A lower bound from overlapping impurity models for a C₂₄H₁₄ hydrocarbon with one pentagon, four hexagons and one heptagon in the Hubbard model

The molecule is C₂₄H₁₄, with the SMILES C1=CC=C2C=C3C(=CC2=C1)C1=CC=C2C=CC=CC4=CC=C3C1=C24. Its 24 carbons, numbered in that order, have one π orbital each, and the 29 bonds are 1–2–…–10, 11–12–…–24, 1–10, 4–9, 6–22, 7–11, 11–23, 14–24 and 19–24. The Hamiltonian is H = −t Σ hᵢⱼ + U Σ nᵢ↑nᵢ↓, where hᵢⱼ = Σσ (c†ᵢσ cⱼσ + h.c.) hops along a bond. Here t = 1 and U = 1.5, so energies are in units of t.

We bound E₀, the lowest energy of this finite lattice model with 24 π electrons, by writing H as small impurity models plus free electrons.

Bounds are rounded outwards (lower ones down, upper ones up). Gaps and their percentages come from the printed numbers.

The Hückel levels are −2.623, −2.297, −2, −1.818, −1.546, −1.414, −1.260, −1.165, −1, −0.800, −0.685, −0.258, 0.430, 0.525, 0.646, 1, 1.134, 1.265, 1.414, 1.726, 1.866, 2, 2.400 and 2.458, so 24 free electrons close a shell below a gap of 0.688. The best determinant found gives −24.718 and a matrix-product state of bond dimension 320 gives E₀ ≤ −25.548. The difference, 0.830, serves as the correlation energy.

Let P be the spin-summed density matrix of free electrons at a temperature τ. For τ = 0.3, the best of seven tried for single atoms, the chemical potential is 0.004 and the occupations, each rounded from its full value, are over 1.99 (×4), 1.99, 1.98, 1.97, 1.96, 1.93, 1.87, 1.82, 1.41, 0.39, 0.30, 0.21, 0.07, 0.05, 0.03, 0.02, 0.01 and under 0.01 (×4). In P, atom i is tied to just one other orbital, its bath fᵢ ∝ Σ Pᵢⱼcⱼ over j ≠ i. Since 1.5n↑n↓ = 0.75(n − 1)² + 0.75(n − 1), we take from H, for each atom, the two-orbital piece 0.75(nᵢ − 1)² − vΣσ(c†ᵢσfᵢσ + h.c.) + a(nᵢ − 1) + b(Σσ f†ᵢσfᵢσ − 1), with fᵢ normalized. What remains has no interaction, and the lowest energies of all the parts add up to a lower bound, although the fᵢ overlap. A piece's lowest energy is taken over all electron numbers. Below, fᵢ is row i of 100P, rounded and without its smallest entries, for the first of the equivalent atoms; v, a and b are tuned; and the slack is the piece's mean in the symmetry-averaged trial state less its bound.

atoms | fᵢ ∝ | v | a | b | energy ≥ | slack
1, 2 | 67c₁₀ + 61c₂ − 21c₄ − 12c₈ + 9c₆ − 3c₂₁ | 0.38 | −0.17 | −0.17 | −0.4725 | 0.039
3, 10 | 67c₂ + 55c₄ − 27c₁₀ − 11c₆ + 3c₁₁ + 3c₂₁ | 0.35 | −0.17 | −0.16 | −0.4192 | 0.044
4, 9 | 56c₅ + 55c₃ + 49c₉ − 21c₁ − 17c₇ − 6c₂₂ + 5c₁₂ + 4c₂₃ − 3c₁₄ | 0.45 | −0.23 | −0.22 | −0.6001 | 0.041
5, 8 | 60c₆ + 56c₄ − 24c₈ − 12c₂ − 12c₂₁ − 10c₂₃ + 6c₁₉ − 5c₁₁ | 0.29 | −0.19 | −0.16 | −0.3159 | 0.060
6, 7 | 60c₅ + 49c₇ + 45c₂₂ − 17c₉ − 11c₃ + 9c₁ − 9c₁₂ − 9c₂₀ − 8c₂₃ − 7c₁₁ + 5c₁₄ + 5c₁₈ − 5c₂₄ + 4c₁₃ − 3c₁₆ | 0.41 | −0.15 | −0.08 | −0.5279 | 0.046
11, 22 | 57c₁₂ + 50c₂₃ + 45c₇ − 18c₁₄ − 7c₆ + 7c₁₆ − 7c₂₁ − 7c₂₂ − 6c₉ − 5c₅ − 4c₁₈ + 3c₃ + 3c₂₀ | 0.32 | −0.23 | −0.15 | −0.3682 | 0.067
12, 21 | 67c₁₃ + 57c₁₁ − 20c₂₄ − 12c₈ − 10c₁₅ − 9c₆ + 7c₂₀ − 7c₂₂ + 5c₄ + 4c₁₇ + 4c₁₈ − 3c₂ + 3c₁₀ + 3c₂₁ | 0.42 | −0.14 | −0.17 | −0.5452 | 0.041
13, 20 | 67c₁₂ + 55c₁₄ − 20c₂₃ − 13c₁₆ − 9c₇ − 7c₁₉ + 7c₂₁ + 6c₁₈ + 4c₆ − 3c₂₀ + 3c₂₂ | 0.36 | −0.12 | −0.1 | −0.4369 | 0.050
14, 19 | 55c₁₃ + 52c₁₅ + 49c₂₄ − 18c₁₁ − 12c₁₇ − 9c₁₈ − 7c₂₀ + 6c₈ + 5c₆ + 4c₁₉ − 3c₄ + 3c₁₆ | 0.43 | −0.25 | −0.31 | −0.5641 | 0.052
15, 18 | 65c₁₆ + 52c₁₄ − 18c₁₈ − 10c₁₂ − 9c₁₉ + 6c₂₀ − 6c₂₃ + 5c₇ + 5c₂₄ + 4c₁₇ + 4c₂₁ − 4c₂₂ | 0.33 | −0.19 | −0.28 | −0.3942 | 0.060
16, 17 | 65c₁₅ + 59c₁₇ − 13c₁₃ − 12c₁₉ − 11c₂₄ + 7c₁₁ + 4c₁₈ + 4c₂₁ − 3c₆ + 3c₁₄ | 0.37 | −0.24 | −0.31 | −0.4558 | 0.047
23 | 54c₂₄ + 50c₁₁ + 50c₂₂ − 20c₁₃ − 20c₂₀ − 10c₅ − 10c₈ − 8c₆ − 8c₇ − 6c₁₅ − 6c₁₈ + 4c₄ + 4c₉ | 0.48 | −0.22 | −0.19 | −0.6559 | 0.042
24 | 54c₂₃ + 49c₁₄ + 49c₁₉ − 20c₁₂ − 20c₂₁ − 11c₁₆ − 11c₁₇ − 5c₆ − 5c₇ + 5c₁₅ + 5c₁₈ | 0.39 | −0.16 | −0.21 | −0.4911 | 0.054

The 24 pieces add up to at least −11.347. H's one-body matrix less theirs has eigenvalues e = −1.451, −0.995, −0.738, −0.619, −0.257, −0.233, 0.002, 0.061, 0.131, 0.251, 0.262, 0.264, 0.268 (twice), 0.375, 0.500, 0.718, 0.880, 0.991, 1.364, 1.457, 1.674, 1.945 and 2.041, and the remainder is Σ e(n − 1) over those orbitals. With 24 electrons Σ e(n − 1) is at least −15.803, so E₀ ≥ −15.803 − 11.347 = −27.15. The 24 pieces' slacks add up to 1.190, which is 74% of the 1.602 between this and the upper bound. The pieces take so much hopping that the gap at the Fermi level shrinks from 0.688 to almost nothing in the remainder.

With P unrounded, τ sets how far the baths reach. A piece can also be a bond with its baths (orthogonalized to it and each other), any one-body terms and tuned shares of U. Each bound is found and verified in about 0.2 s for atoms and 2.0 s for bonds, and gaps are shares of the correlation energy.

τ | neighbours' share of Σ Pᵢⱼ², i ≠ j | E₀ ≥ from 24 atoms | gap | E₀ ≥ from 29 bonds | gap
0.1 | 84% | −27.546 | 241% | −26.320 | 93%
0.2 | 87% | −27.245 | 204% | −26.289 | 89%
0.3 | 90% | −27.072 | 184% | −26.262 | 86%
0.5 | 95% | −27.101 | 187% | −26.237 | 83%
0.7 | 97% | −27.370 | 220% | −26.299 | 90%
1 | 99% | −27.760 | 267% | −26.407 | 103%
2 | 99.9% | −28.222 | 322% | −26.572 | 123%

Without baths, the bounds and gaps are −33.661 (977%) for atoms, −31.568 (725%) for bonds, −29.080 (426%) for triples and −27.382 (221%) for connected sets of four. At best, −26.237 ≤ E₀ ≤ −25.548. At other U, the best of those temperatures give:

U | best determinant | E₀ ≤ | τ | E₀ ≥ from atoms | gap | τ | E₀ ≥ from bonds | gap
1 | −27.721 | −28.082 | 0.3 | −28.898 | 226% | 0.1 | −28.423 | 94%
2 | −21.714 | −23.210 | 0.5 | −25.372 | 145% | 0.7 | −24.166 | 64%
4 | −12.727 | −15.898 | 1 | −19.933 | 127% | 1 | −17.524 | 51%
8 | −6.643 | −8.928 | 2 | −13.010 | 179% | 2 | −10.401 | 64%